The best order of 5 unequal ions in a linear harmonic trap

5 classical particles move on the x axis: 3 of kind A (charge q = 1, trap energy 0.5x² − 0.1x) and 2 of kind B (charge q = 3, trap energy 1.5x² − 1.5x). A pair at distance r adds qq′/r. Find the order in the ground state, and enclose its energy E₀.

Bounds, including the cost of other orders, are rounded outwards (lower ones down, upper ones up), and the closest rival's energy down and its slack up. Percentages come from the printed bounds.

In a fixed order each pair energy is convex in x′ − x, so it lies above its tangent at trial positions, a constant force qq′/r². The particles then decouple. With G the net force on one from the others and the linear term, minimizing kx²/2 − Gx, where k = q, gives E ≥ E_trial − Σ (kx − G)²/(2k) for that whole order. Take AAABB at −2.2, −1.4, −0.6, 0.5, 2. For each later particle, a row gives the distance, the pair energy and the force on that particle.
A₁ | 0.8, 1.25, 1.563 | 1.6, 0.625, 0.391 | 2.7, 1.111, 0.412 | 4.2, 0.714, 0.17
A₂ | 0.8, 1.25, 1.563 | 1.9, 1.579, 0.831 | 3.4, 0.882, 0.26
A₃ | 1.1, 2.727, 2.479 | 2.6, 1.154, 0.444
B₄ | 1.5, 6, 4
particle | G | kx | slack
A₁ | −2.436 | −2.2 | 0.028
A₂ | −0.991 | −1.4 | 0.084
A₃ | −0.869 | −0.6 | 0.036
B₄ | 1.222 | 1.5 | 0.013
B₅ | 6.374 | 6 | 0.023
The rows' pair energies sum to 3.7 + 3.711 + 3.881 + 6, and the trap adds 6.625. The minimum for AAABB is therefore in [23.73, 23.92].

trial for AAABB | lower | upper | gap/E₀
equal spacing 1.1 from −2.5, matched to the equilibrium | 15.9 | 25.4 | 40%
equilibrium rounded to 0.1 | 23.73 | 23.92 | 0.80%
equilibrium rounded to 0.01 | 23.8950 | 23.8989 | 0.016%
equilibrium rounded to 0.001 | 23.8984987 | 23.8985017 | 1.3×10⁻⁵%

The closest rival, AABAB, taken at −2.2, −1.3, −0.1, 0.9, 2.1, has the unbalanced forces 0.1189, 0.0851, −0.2959, 0.4273, −0.4354, so it can't go below its energy less its slack, 24.547 − 0.149 = 24.398. Certifying all 10 orders at their equilibria, in interval arithmetic, took 0.01 s.
rank | order | spacings | E, at least
1 | AAABB | 0.85, 0.76, 1.11, 1.55 | 23.8985011
2 | AABAB | 0.88, 1.17, 1.03, 1.14 | 24.529
3 | AABBA | 0.89, 1.19, 1.48, 1.22 | 24.791
4 | ABAAB | 1.34, 0.99, 0.68, 1.11 | 25.46
5 | ABABA | 1.35, 1.03, 1.08, 1.21 | 25.64
6 | ABBAA | 1.37, 1.46, 1.05, 0.83 | 26.14
7 | BAAAB | 1.00, 0.65, 0.67, 1.09 | 26.75
8 | BAABA | 1.01, 0.68, 1.05, 1.21 | 26.90
9 | BABAA | 1.05, 1.06, 1.04, 0.83 | 27.31
10 | BBAAA | 1.48, 0.97, 0.70, 0.80 | 27.99
The first equilibrium's energy is at most 23.8985012. So 23.8985011 ≤ E₀ ≤ 23.8985012, and the ground state is AAABB. Any other order costs at least 0.63 more, about 2.6% of E₀.